A one-dimensional mixture of two Bose gases and two Fermi gases with contact repulsion

Spinless particles fill an infinite line, with ħ = 1, total density 1 and pair potentials λc δ(x − x′). We bound the ground-state energy per particle, E, at λ = 0.05, 0.1, 0.5 and 2.

Species | Density | Mass | c with A | c with B | c with C | c with D
A (boson) | 0.3 | 1 | 5 | 5 | 0 | 0
B (boson) | 0.4 | 2 | 5 | 8 | 2 | 0
C (fermion) | 0.1 | 1 | 0 | 2 | – | 3
D (fermion) | 0.2 | 1.25 | 0 | 0 | 3 | –

Bounds on E and e(γ) are rounded outwards (lower ones down, upper ones up). Gaps come from the printed numbers.

A Lieb–Liniger gas of density n, inverse mass μ and coupling g has the energy density μn³e(γ)/2, with γ = g/(μn). Here e rises from γ at weak coupling to π²/3, and is enclosed from its integral equation, at the unrounded γ. The lowest state of any symmetry is bosonic, so this is a lower bound for any set of species that share μ and g. Split H into such pieces, where the μ's of those that hold a species add to at most its 1/mass, and the g's of those that hold a pair to at most its λc. The pieces' energies add to a lower bound. Like fermions never meet, so their coupling counts as ∞.

λ | Piece | n | μ | g | γ | e(γ) ≥ | Energy
0.05 | AB | 0.7 | 0.37 | 0.25 | 0.965 | 0.6220 | 0.03947
0.05 | BC | 0.5 | 0.092 | 0.1 | 2.17 | 1.109 | 0.00638
0.05 | CD | 0.3 | 0.082 | 0.15 | 6.10 | 1.931 | 0.00214
0.05 | B | 0.4 | 0.038 | 0.05 | 3.29 | 1.425 | 0.00173
0.05 | C | 0.1 | 0.826 | ∞ | ∞ | 3.289 | 0.00136
0.05 | D | 0.2 | 0.718 | ∞ | ∞ | 3.289 | 0.00945
So E ≥ 0.0605.
0.1 | AB | 0.7 | 0.39 | 0.5 | 1.83 | 0.9902 | 0.06623
0.1 | BC | 0.5 | 0.087 | 0.2 | 4.60 | 1.699 | 0.00924
0.1 | CD | 0.3 | 0.16 | 0.3 | 6.25 | 1.951 | 0.00421
0.1 | B | 0.4 | 0.023 | 0.1 | 10.9 | 2.368 | 0.00174
0.1 | C | 0.1 | 0.753 | ∞ | ∞ | 3.289 | 0.00124
0.1 | D | 0.2 | 0.64 | ∞ | ∞ | 3.289 | 0.00842
So E ≥ 0.0910.
0.5 | AB | 0.7 | 0.5 | 2.44 | 6.97 | 2.039 | 0.1748
0.5 | CD | 0.3 | 0.8 | 1.5 | 6.25 | 1.951 | 0.0211
0.5 | A | 0.3 | 0.5 | 0.06 | 0.400 | 0.3029 | 0.0020
0.5 | C | 0.1 | 0.2 | ∞ | ∞ | 3.289 | 0.0003
So E ≥ 0.198. Unused coupling: AB 0.06, BB 1.56, BC 1.
2 | AB | 0.7 | 0.5 | 8.7 | 24.9 | 2.821 | 0.2419
2 | CD | 0.3 | 0.8 | 6 | 25.0 | 2.823 | 0.0305
2 | A | 0.3 | 0.5 | 1.3 | 8.67 | 2.206 | 0.0149
2 | C | 0.1 | 0.2 | ∞ | ∞ | 3.289 | 0.0003
So E ≥ 0.287. Unused coupling: AB 1.3, BB 7.3, BC 4.

From above, a group of species shares one Lieb–Liniger wavefunction, with μ averaged over its particles and g over its pairs. Groups that overlap are independent, and add the mean field λc n n′ for each two of their species. Separate domains divide the line; n is then the density inside one, and its energy is weighted by its share.

λ | Group | Domain (share) | n | μ | g | γ | e(γ) ≤ | Energy
0.05 | AB | 1 (1) | 0.7 | 5/7 | 293/980 | 0.598 | 0.42463 | 0.05202
0.05 | C | 1 (1) | 0.1 | 1 | ∞ | ∞ | 3.2899 | 0.00164
0.05 | D | 1 (1) | 0.2 | 0.8 | ∞ | ∞ | 3.2899 | 0.01053
Mean field adds 0.00700, so E ≤ 0.0712.
0.1 | AB | 1 (1) | 0.7 | 5/7 | 293/490 | 1.20 | 0.7316 | 0.08962
0.1 | C | 1 (1) | 0.1 | 1 | ∞ | ∞ | 3.290 | 0.00165
0.1 | D | 1 (1) | 0.2 | 0.8 | ∞ | ∞ | 3.290 | 0.01053
Mean field adds 0.01400, so E ≤ 0.1158.
0.5 | A | 1 (0.42) | 5/7 | 1 | 2.5 | 3.50 | 1.476 | 0.1130
0.5 | C | 1 (0.42) | 5/21 | 1 | ∞ | ∞ | 3.290 | 0.0093
0.5 | B | 2 (0.58) | 20/29 | 0.5 | 4 | 11.6 | 2.413 | 0.1148
0.5 | D | 2 (0.58) | 10/29 | 0.8 | ∞ | ∞ | 3.290 | 0.0313
So E ≤ 0.269.
2 | A | 1 (0.45) | 2/3 | 1 | 10 | 15.0 | 2.572 | 0.1715
2 | C | 1 (0.45) | 2/9 | 1 | ∞ | ∞ | 3.290 | 0.0081
2 | B | 2 (0.55) | 8/11 | 0.5 | 16 | 44.0 | 3.011 | 0.1593
2 | D | 2 (0.55) | 4/11 | 0.8 | ∞ | ∞ | 3.290 | 0.0348
So E ≤ 0.374.

Method | λ = 0.05 | λ = 0.1 | λ = 0.5 | λ = 2
E ≥, pieces of one species (0.03 s per λ) | 0.0364 | 0.0500 | 0.085 | 0.101
E ≥, pieces of up to two species (0.06 s) | 0.0605 | 0.0910 | 0.198 | 0.287
E ≥, pieces of up to three species (0.07 s) | 0.0605 | 0.0910 | 0.198 | 0.287
E ≥, pieces of up to four species (0.06 s) | 0.0605 | 0.0910 | 0.198 | 0.287
E ≤, all independent | 0.0735 | 0.1241 | 0.456 | 1.582
E ≤, one group | 1.2502 | 1.2502 | 1.251 | 1.251
E ≤, all apart | 0.2636 | 0.3704 | 0.740 | 1.034
E ≤, best grouping | 0.0712 | 0.1158 | 0.269 | 0.374
best gap/upper bound | 15% | 21% | 26% | 23%